Symmetry sectors of hard-core bosons on an octahedron

The bonds ⟨ij⟩ are 1–2, 1–3, 1–4, 1–5, 2–3, 2–4, 2–6, 3–5, 3–6, 4–5, 4–6, 5–6. N bosons, at most one to a site, have H = Σ [V nᵢnⱼ + t(bᵢ†bⱼ + bⱼ†bᵢ)]. Enclose the lowest eigenvalue E₀, and find its symmetry, for
  (a) N = 2; t = 1; V = 6
  (b) N = 2; t = 1; V = 8
  (c) N = 2; t = 2; V = 3

The distance from E₀ to the levels of any other sector is rounded down.

(a) Split the 15 states by their signs under the site swap (1 2)(3 4)(5 6), the site swap (1 5)(2 6)(3 4) and the site swap (1 6)(2 5)(3 4). In a sector, the amplitudes of a few configurations fix the rest, and each row below gives Hψ at one of them.

Sector (+ + +), on 110000, 101000, 100010, 100001, 001100: [[6, 4, 0, 2, 0], [1, 8, 1, 1, 1], [0, 4, 6, 2, 0], [2, 4, 2, 0, 0], [0, 8, 0, 0, 0]]. Its characteristic polynomial is x⁵ − 20x⁴ + 104x³ − 16x² − 560x − 384 = (x − 6)(x² − 10x − 16)(x² − 4x − 4). The factor x² − 10x − 16 first vanishes at 5 − √41 ≈ −1.40 and x² − 4x − 4 first vanishes at 2 − 2√2 ≈ −0.83. The lowest root is 5 − √41 ≈ −1.4031.

Sector (+ + −), on 101000: one level, 4.

Sector (+ − +), on 101000: one level, 6.

Sector (+ − −), on 110000, 101000: [[6, 4], [1, 6]]. Each diagonal entry, less the sizes of the rest of its row, gives the start of a Gershgorin disc: 2, 5. So no level is below 2.

Sector (− + +), on 101000: one level, 6.

Sector (− + −), on 101000, 100010: [[6, 1], [4, 6]]. Gershgorin's discs start at 5, 2. So no level is below 2.

Sector (− − +), on 101000, 100001: [[4, 1], [4, 0]]. Its polynomial is x² − 4x − 4. The lowest root is 2 − 2√2 ≈ −0.8284.

Sector (− − −), on 101000: one level, 8.

So E₀ = 5 − √41 ≈ −1.4031, in sector (+ + +). Every level of the other sectors is at least 0.57 higher.

(b) Split the 15 states by their signs under the site swap (1 2)(3 4)(5 6), the site swap (1 5)(2 6)(3 4) and the site swap (1 6)(2 5)(3 4).

Sector (+ + +), on 110000, 101000, 100010, 100001, 001100: [[8, 4, 0, 2, 0], [1, 10, 1, 1, 1], [0, 4, 8, 2, 0], [2, 4, 2, 0, 0], [0, 8, 0, 0, 0]]. Its polynomial is x⁵ − 26x⁴ + 196x³ − 272x² − 1088x − 512 = (x − 8)(x² − 12x − 16)(x² − 6x − 4). The factor x² − 12x − 16 first vanishes at 6 − 2√13 ≈ −1.21 and x² − 6x − 4 first vanishes at 3 − √13 ≈ −0.61. The lowest root is 6 − 2√13 ≈ −1.2111.

Sector (+ + −), on 101000: one level, 6.

Sector (+ − +), on 101000: one level, 8.

Sector (+ − −), on 110000, 101000: [[8, 4], [1, 8]]. Gershgorin's discs start at 4, 7. So no level is below 4.

Sector (− + +), on 101000: one level, 8.

Sector (− + −), on 101000, 100010: [[8, 1], [4, 8]]. Gershgorin's discs start at 7, 4. So no level is below 4.

Sector (− − +), on 101000, 100001: [[6, 1], [4, 0]]. Its polynomial is x² − 6x − 4. The lowest root is 3 − √13 ≈ −0.6056.

Sector (− − −), on 101000: one level, 10.

So E₀ = 6 − 2√13 ≈ −1.2111, in sector (+ + +). Every level of the other sectors is at least 0.60 higher.

(c) Split the 15 states by their signs under the site swap (1 2)(3 4)(5 6), the site swap (1 5)(2 6)(3 4) and the site swap (1 6)(2 5)(3 4).

Sector (+ + +), on 110000, 101000, 100010, 100001, 001100: [[3, 8, 0, 4, 0], [2, 7, 2, 2, 2], [0, 8, 3, 4, 0], [4, 8, 4, 0, 0], [0, 16, 0, 0, 0]]. Its polynomial is x⁵ − 13x⁴ − 61x³ + 385x² + 688x − 3072 = (x − 3)(x² − 11x − 64)(x² + x − 16). The factor x² + x − 16 first vanishes at −1/2 − √65/2 ≈ −4.53 and x² − 11x − 64 first vanishes at 11/2 − √377/2 ≈ −4.21. The lowest root is −1/2 − √65/2 ≈ −4.5311.

Sector (+ + −), on 101000: one level, −1.

Sector (+ − +), on 101000: one level, 3.

Sector (+ − −), on 110000, 101000: [[3, 8], [2, 3]]. Its polynomial is x² − 6x − 7 = (x − 7)(x + 1). The lowest root is −1.

Sector (− + +), on 101000: one level, 3.

Sector (− + −), on 101000, 100010: [[3, 2], [8, 3]]. Its polynomial is that of (+ − −).

Sector (− − +), on 101000, 100001: [[−1, 2], [8, 0]]. Its polynomial is x² + x − 16. The lowest root is −1/2 − √65/2 ≈ −4.5311.

Sector (− − −), on 101000: one level, 7.

So E₀ = −1/2 − √65/2 ≈ −4.5311, in sectors (+ + +) and (− − +). Every level of the other sectors is at least 3.53 higher.